Slowest relaxation of exchange of quanta between equally spaced levels

N particles react by
A + C ⇌ 2B, k = 1 forward, 1 back
A + D ⇌ B + C, k = 3 forward, 1 back
A + E ⇌ B + D, k = 1 forward, 2 back
A + E ⇌ 2C, k = 3 forward, 2 back
A + F ⇌ B + E, k = 2 forward, 1 back
A + F ⇌ C + D, k = 1 forward, 1 back
B + D ⇌ 2C, k = 3 forward, 1 back
B + E ⇌ C + D, k = 1 forward, 2 back
B + F ⇌ C + E, k = 2 forward, 1 back
B + F ⇌ 2D, k = 1 forward, 3 back
C + E ⇌ 2D, k = 1 forward, 6 back
C + F ⇌ D + E, k = 2 forward, 3 back
D + F ⇌ 2E, k = 4 forward, 1 back
at rates k·nn′/N, or k·n(n − 1)/N for like reactants. Bound the master equation's least nonzero decay rate Δ, over all compositions, as N → ∞.

All bounds are rounded outwards (lower ones down, upper ones up). The percentage width comes from the printed bounds.

Write dp/dt = −Hp/N. Detailed balance holds at A:B:C:D:E:F = 3:3:3:1:2:1, so H is similar to a sum of positive terms hᵢⱼ, one for each pair of particles. It conserves n(B) + 2n(C) + 3n(D) + 4n(E) + 5n(F). Two particles: H = [[1,−2], [−1,2]] on AC,BB; H = [[3,−1], [−3,1]] on AD,BC; H = [[4,−2,−4], [−1,5,−2], [−3,−3,6]] on AE,BD,CC; H = [[3,−1,−1], [−2,2,−2], [−1,−1,3]] on AF,BE,CD; H = [[3,−1,−6], [−2,2,−12], [−1,−1,18]] on BF,CE,DD; H = [[2,−3], [−2,3]] on CF,DE; H = [[4,−2], [−4,2]] on DF,EE; and H = 0 on any other pair. So a pair term has norm 19.

Upper bounds. The fractions obey a′ = −ac − 3ad − 4ae − 3af + b² + bc + 2bd + be + 2c² + cd, b′ = 2ac + 3ad + ae + 2af − 2b² − bc − 5bd − 2be − 3bf + c² + 2cd + ce + 3d², c′ = −ac + 3ad + 6ae + af + b² − bc + 6bd + be + 2bf − 6c² − 3cd − 2ce − 2cf + 6d² + 3de, d′ = −3ad + ae + af + bc − 5bd + be + 2bf + c² − 3cd + 2ce + 2cf − 18d² − 3de − 4df + e², e′ = −4ae + 2af + 2bd − 2be + 2bf + 2c² + 2cd − 2ce + 2cf + 6d² − 3de + 8df − 2e², f′ = −3af + be − 3bf + cd + ce − 2cf + 3d² + 3de − 4df + e². Near an equilibrium, linear observables are eigenfunctions up to an error of order 1/√N, so each nonzero eigenvalue x of the linearized dynamics is at least Δ. Among the species present, its matrix is minus the Jacobian. For absent species it is instead minus the rate matrix of one such particle in that background, which counts as lost when a reaction leaves two of them. A search for equilibria with low x gave these examples. By composition A:B:C:D:E:F,
1:0:0:0:0:0 has [[0,0,0,0,0,0], [0,0,0,0,0,0], [0,0,1,0,0,0], [0,0,0,3,0,0], [0,0,0,0,4,0], [0,0,0,0,0,3]], x²(x − 1)(x − 3)²(x − 4) = 0, so Δ ≤ 1.
0:0:0:0:0:1 has [[3,0,0,0,0,0], [0,3,0,0,0,0], [0,0,2,0,0,0], [0,0,0,4,0,0], [0,0,0,0,0,0], [0,0,0,0,0,0]], x²(x − 2)(x − 3)²(x − 4) = 0, so Δ ≤ 2.
729:243:81:9:6:1 has [[135,−591,153,1620,2673,2187], [−197,1113,−1401,−1188,−324,−729], [17,−467,1985,−3528,−4482,−1053], [20,−44,−392,3991,−1119,−1341], [22,−8,−332,−746,3615,−2178], [3,−3,−13,−149,−363,3114]]/1069, so Δ ≤ 1.540.
3:3:3:1:2:1 has [[17,−13,−13,0,9,9], [−13,27,−13,−6,0,3], [−13,−13,51,−36,−18,−3], [0,−2,−12,79,−13,−11], [6,0,−12,−26,35,−26], [3,1,−1,−11,−13,28]]/13, x²(28561x⁴ − 520689x³ + 3396731x² − 9421763x + 9421136) = 0, so Δ ≤ 2.773.
3:6:12:8:32:32 has [[260,−72,−59,−15,6,9], [−144,236,−72,−51,−3,12], [−236,−144,305,−201,−24,9], [−40,−68,−134,587,−73,−7], [64,−16,−64,−292,200,−106], [96,64,24,−28,−106,83]]/93, so Δ ≤ 2.542.

Lower bounds. H² sums products of pair terms that coincide (≥ 0), share one particle (T) or are disjoint (R ≥ 0). If T + tR ≥ κH for n particles and some fixed t, averaging over the n-subsets of N particles gives T + tR(n − 3)/(N − 3) ≥ κH(N − 2)/(n − 2). For large N the left side is at most H², so Δ ≥ κ/(n − 2). For n = 3, κ is the least generalized eigenvalue away from the zero mode. On the worst classes of connected states on which H acts:
AAC,ABB: H = [[2,−2], [−2,2]], T = [[2,−2], [−2,2]], κ = 1
AAE,ABD,ACC,BBC: H = [[8,−2,−4,0], [−2,8,−2,−2], [−6,−3,8,−2], [0,−3,−2,4]], T = [[32,−14,−24,12], [−14,35,−2,−12], [−36,−3,38,−12], [18,−18,−12,12]], 8κ³ − 84κ² + 232κ − 111 = 0, κ = 0.6022
AAF,ABE,ACD,BBD,BCC: H = [[6,−1,−1,0,0], [−4,6,−2,−4,−4], [−2,−1,7,−2,−2], [0,−1,−1,12,−2], [0,−3,−3,−6,8]], T = [[18,−7,−7,6,6], [−28,20,2,−32,−8], [−14,1,34,−16,−14], [6,−8,−8,90,−16], [18,−6,−21,−48,32]], 28κ⁴ − 486κ³ + 2812κ² − 6055κ + 3506 = 0, κ = 0.8992
AEF,BDF,BEE,CCF,CDE,DDD: H = [[7,−2,−2,−4,−1,0], [−1,12,−2,−2,−1,−18], [−2,−4,6,0,−2,0], [−3,−3,0,10,−3,0], [−1,−2,−2,−4,8,−36], [0,−1,0,0,−1,54]], T = [[26,−10,−12,−24,7,72], [−5,106,−20,−18,8,−810], [−12,−40,24,24,−14,144], [−18,−27,18,56,−33,162], [7,16,−14,−44,74,−1512], [2,−45,4,6,−42,1944]], κ = 1.492
AFF,BEF,CDF,CEE,DDE: H = [[6,−1,−1,0,0], [−4,5,−2,−2,−6], [−2,−1,9,−2,−6], [0,−2,−4,6,−12], [0,−1,−2,−2,24]], T = [[18,−6,−9,4,12], [−24,16,4,−8,−24], [−18,2,59,−4,−138], [16,−8,−8,24,−96], [8,−4,−46,−16,246]], 85κ⁴ − 1744κ³ + 10693κ² − 23844κ + 16128 = 0, κ = 1.215
BFF,CEF,DDF,DEE: H = [[6,−1,−6,0], [−4,4,−12,−6], [−2,−1,26,−2], [0,−2,−8,8]], T = [[18,−5,−66,18], [−20,16,−60,−18], [−22,−5,326,−50], [24,−6,−200,50]], 11κ³ − 208κ² + 817κ − 608 = 0, κ = 0.9727
CFF,DEF,EEE: H = [[4,−3,0], [−4,7,−6], [0,−4,6]], T = [[8,−18,18], [−24,46,−42], [16,−28,24]], κ² − 6κ − 4 = 0, κ = 3 − √13
That proves nothing.
For n = 4, t = 1, κ is the least generalized eigenvalue away from the zero mode. On the worst classes of connected states on which H acts:
AAAC,AABB: H = [[3,−2], [−3,2]], T + R = [[6,−4], [−6,4]], κ = 2
AAAE,AABD,AACC,ABBC,BBBB: H = [[12,−2,−4,0,0], [−3,11,−2,−2,0], [−9,−3,10,−2,0], [0,−6,−4,5,−12], [0,0,0,−1,12]], T + R = [[96,−28,−48,12,0], [−42,88,−4,−20,24], [−108,−6,84,−18,24], [54,−60,−36,40,−168], [0,6,4,−14,120]], 10κ⁴ − 301κ³ + 3144κ² − 12936κ + 15712 = 0, κ = 2.047
BFFF,CEFF,DDFF,DEEF,EEEE: H = [[9,−1,−6,0,0], [−6,6,−12,−6,0], [−3,−1,34,−2,0], [0,−4,−16,12,−12], [0,0,0,−4,12]], T + R = [[54,−10,−132,18,0], [−60,40,−120,−54,72], [−66,−10,780,−74,24], [72,−36,−592,182,−216], [0,16,64,−72,120]], 7κ⁴ − 306κ³ + 3940κ² − 16032κ + 11056 = 0, κ = 0.8592
CFFF,DEFF,EEEF: H = [[6,−3,0], [−6,11,−6], [0,−8,6]], T + R = [[24,−36,18], [−72,124,−66], [48,−88,48]], κ² − 12κ + 8 = 0, κ = 6 − 2√7
So Δ ≥ 0.354.

Lower bounds on Δ as n grows. Knabe's version uses only the n-particle gap ε and the pair term's norm, and the other columns are κ/(n − 2):
n | largest matrix | gap ε of H ≥ | Knabe (ε − 19)/(n − 2) | t = 0 | t = 1 | t = 100 | seconds
3 | 6 | 4 | none | fails (≈ −0.61) | fails (≈ −0.61) | fails (≈ −0.61) | 0.07
4 | 12 | 5 | none | 0.354 | 0.354 | 0.354 | 0.2
5 | 20 | 6 | none | 0.542 | 0.547 | 0.557 | 0.2
7 | 49 | 8 | none | 0.840 | 0.840 | 0.841 | 0.5
10 | 141 | 10.99 | none | 0.999999 | 0.999999 | 0.999999 | 1

So 0.999999 ≤ Δ ≤ 1, a width of under 0.001% of the upper bound. A worst state (uncertified) at n = 10, t = 100 has mean composition 88:4:8:≈0:≈0:≈0%, against 100:0:0:0:0:0% for the best equilibrium above.